Anticommuting sets for the Ising model in a tilted field on a pentagon

Each site has a spin ½ with Pauli matrices X, Y, Z, and a string is a product of these. Enclose the lowest eigenvalue E₀ of
  (a) H = −Z₁Z₂ − Z₁Z₅ − Z₂Z₃ − Z₃Z₄ − Z₄Z₅ − 3X₁ − 3X₂ − 3X₃ − 3X₄ − 3X₅ − 2Z₁ − 2Z₂ − 2Z₃ − 2Z₄ − 2Z₅
  (b) H = −3Z₁Z₂ − 3Z₁Z₅ − 3Z₂Z₃ − 3Z₃Z₄ − 3Z₄Z₅ − 5X₁ − 5X₂ − 5X₃ − 5X₄ − 5X₅ − Z₁ − Z₂ − Z₃ − Z₄ − Z₅

Bounds are rounded outwards (lower ones down, upper ones up). Percentages come from the rounded numbers as printed.

(a) Giving each term its own lowest eigenvalue, E₀ ≥ −30. These terms anticommute:
  Z₁Z₂ with X₁, X₂
  Z₁Z₅ with X₁, X₅
  Z₂Z₃ with X₂, X₃
  Z₃Z₄ with X₃, X₄
  Z₄Z₅ with X₄, X₅
  X₁ with Z₁
  X₂ with Z₂
  X₃ with Z₃
  X₄ with Z₄
  X₅ with Z₅
A sum Σ aP of mutually anticommuting strings squares to Σ a², so it is at least −√(Σ a²). Splitting the terms into such groups,
  −3X₁ − 2Z₁ ≥ −√(9 + 4) = −√13
  −3X₂ − 2Z₂ ≥ −√(9 + 4) = −√13
  −3X₃ − 2Z₃ ≥ −√(9 + 4) = −√13
  −3X₄ − 2Z₄ ≥ −√(9 + 4) = −√13
  −3X₅ − 2Z₅ ≥ −√(9 + 4) = −√13
  −Z₁Z₂ − Z₂Z₃ − Z₃Z₄ − Z₁Z₅ − Z₄Z₅ ≥ −5 (term by term)
and E₀ ≥ −5 − 5√13 ≥ −23.0278.

Putting a = ⟨P⟩ gives Σ⟨P⟩² ≤ 1 on any such set. These inequalities can be added with weights, even where the sets overlap. The weighted sets
  2 × {X₁, Z₁}
  2 × {X₂, Z₂}
  1 × {Z₁Z₂, X₁}
  2 × {X₃, Z₃}
  1 × {Z₂Z₃, X₂}
  2 × {X₄, Z₄}
  1 × {Z₃Z₄, X₃}
  2 × {X₅, Z₅}
  1 × {Z₁Z₅, X₅}
  1 × {Z₄Z₅, X₄}
add up to ⟨Z₁Z₂⟩² + ⟨Z₁Z₅⟩² + ⟨Z₂Z₃⟩² + ⟨Z₃Z₄⟩² + ⟨Z₄Z₅⟩² + 3⟨X₁⟩² + 3⟨X₂⟩² + 3⟨X₃⟩² + 3⟨X₄⟩² + 3⟨X₅⟩² + 2⟨Z₁⟩² + 2⟨Z₂⟩² + 2⟨Z₃⟩² + 2⟨Z₄⟩² + 2⟨Z₅⟩² ≤ 15. By Cauchy–Schwarz, with each squared coupling divided by its coefficient in that sum,
  ⟨H⟩² ≤ 15·(1 + 1 + 1 + 1 + 1 + 9/3 + 9/3 + 9/3 + 9/3 + 9/3 + 4/2 + 4/2 + 4/2 + 4/2 + 4/2) = 450,
so E₀ ≥ −15√2 ≥ −21.2133.

For an upper bound, take these blocks side by side (unnormalized, with Z = 1 on ↑):
  5|↑↑⟩ + 2|↑↓⟩ + 2|↓↑⟩ + |↓↓⟩ on sites 1 and 5, with ⟨X₁⟩ = ⟨Z₁⟩ = ⟨X₅⟩ = ⟨Z₅⟩ = 12/17, ⟨Z₁Z₅⟩ = 9/17
  5|↑↑⟩ + 2|↑↓⟩ + 2|↓↑⟩ + |↓↓⟩ on sites 2 and 3, with ⟨X₂⟩ = ⟨Z₂⟩ = ⟨X₃⟩ = ⟨Z₃⟩ = 12/17, ⟨Z₂Z₃⟩ = 9/17
  3|↑⟩ + |↓⟩ on site 4, with ⟨X₄⟩ = 3/5, ⟨Z₄⟩ = 4/5
A term's mean is the product of its parts' means in the blocks. This gives ⟨H⟩ = −(12/17)·(12/17) − 9/17 − 9/17 − (12/17)·(4/5) − (4/5)·(12/17) − 3·(12/17) − 3·(12/17) − 3·(12/17) − 3·(3/5) − 3·(12/17) − 2·(12/17) − 2·(12/17) − 2·(12/17) − 2·(4/5) − 2·(12/17) = −5839/289 ≤ −20.2041.

Hence −21.2133 ≤ E₀ ≤ −20.2041, a gap of 5.0% of the trial energy's depth below the spectrum's mean (at 0). Numerically (uncertified) E₀ ≈ −20.2940, so the lower bound has 91% of the slack. In the numerical ground state the sets have Σ⟨P⟩² ≈ 0.99, 0.99, 0.78, 0.99, 0.78, 0.99, 0.78, 0.99, 0.78, 0.78. Equality in the bound would need, among other things, ⟨X₁⟩ ≈ 0.71, ⟨X₂⟩ ≈ 0.71 and ⟨X₃⟩ ≈ 0.71, where that state has 0.66, 0.66 and 0.66.

(b) Term by term, E₀ ≥ −45. Grouping the terms,
  −5X₁ − 3Z₁Z₂ ≥ −√(25 + 9) = −√34
  −5X₂ − 3Z₂Z₃ ≥ −√(25 + 9) = −√34
  −5X₃ − 3Z₃Z₄ ≥ −√(25 + 9) = −√34
  −5X₄ − 3Z₄Z₅ ≥ −√(25 + 9) = −√34
  −5X₅ − 3Z₁Z₅ ≥ −√(25 + 9) = −√34
  −Z₁ − Z₂ − Z₃ − Z₄ − Z₅ ≥ −5 (term by term)
and E₀ ≥ −5 − 5√34 ≥ −34.1548.

The weighted sets
  1 × {X₁, Z₁}
  1 × {X₂, Z₂}
  3 × {Z₁Z₂, X₁}
  1 × {X₃, Z₃}
  3 × {Z₂Z₃, X₂}
  1 × {X₄, Z₄}
  3 × {Z₃Z₄, X₃}
  1 × {X₅, Z₅}
  3 × {Z₁Z₅, X₅}
  3 × {Z₄Z₅, X₄}
add up to 3⟨Z₁Z₂⟩² + 3⟨Z₁Z₅⟩² + 3⟨Z₂Z₃⟩² + 3⟨Z₃Z₄⟩² + 3⟨Z₄Z₅⟩² + 4⟨X₁⟩² + 4⟨X₂⟩² + 4⟨X₃⟩² + 4⟨X₄⟩² + 4⟨X₅⟩² + ⟨Z₁⟩² + ⟨Z₂⟩² + ⟨Z₃⟩² + ⟨Z₄⟩² + ⟨Z₅⟩² ≤ 20. By Cauchy–Schwarz,
  ⟨H⟩² ≤ 20·(9/3 + 9/3 + 9/3 + 9/3 + 9/3 + 25/4 + 25/4 + 25/4 + 25/4 + 25/4 + 1 + 1 + 1 + 1 + 1) = 1025,
so E₀ ≥ −5√41 ≥ −32.0157.

For an upper bound, take these blocks side by side:
  5|↑↑⟩ + 2|↑↓⟩ + 2|↓↑⟩ + |↓↓⟩ on sites 1 and 5, with ⟨X₁⟩ = ⟨Z₁⟩ = ⟨X₅⟩ = ⟨Z₅⟩ = 12/17, ⟨Z₁Z₅⟩ = 9/17
  5|↑↑⟩ + 2|↑↓⟩ + 2|↓↑⟩ + |↓↓⟩ on sites 2 and 3, with ⟨X₂⟩ = ⟨Z₂⟩ = ⟨X₃⟩ = ⟨Z₃⟩ = 12/17, ⟨Z₂Z₃⟩ = 9/17
  5|↑⟩ + 2|↓⟩ on site 4, with ⟨X₄⟩ = 20/29, ⟨Z₄⟩ = 21/29
This gives ⟨H⟩ = −3·(12/17)·(12/17) − 3·(9/17) − 3·(9/17) − 3·(12/17)·(21/29) − 3·(21/29)·(12/17) − 5·(12/17) − 5·(12/17) − 5·(12/17) − 5·(20/29) − 5·(12/17) − 12/17 − 12/17 − 12/17 − 21/29 − 12/17 ≤ −28.8518.

Hence −32.0157 ≤ E₀ ≤ −28.8518, a gap of 11% of the trial energy's depth below the spectrum's mean (at 0). Numerically E₀ ≈ −29.2993, so the lower bound has 86% of the slack. In the ground state the sets have Σ⟨P⟩² ≈ 0.94, 0.94, 0.81, 0.94, 0.81, 0.94, 0.81, 0.94, 0.81, 0.81. Equality in the bound would need, among other things, ⟨Z₁Z₂⟩ ≈ 0.62, ⟨Z₁Z₅⟩ ≈ 0.62 and ⟨Z₂Z₃⟩ ≈ 0.62, where that state has 0.51, 0.51 and 0.51.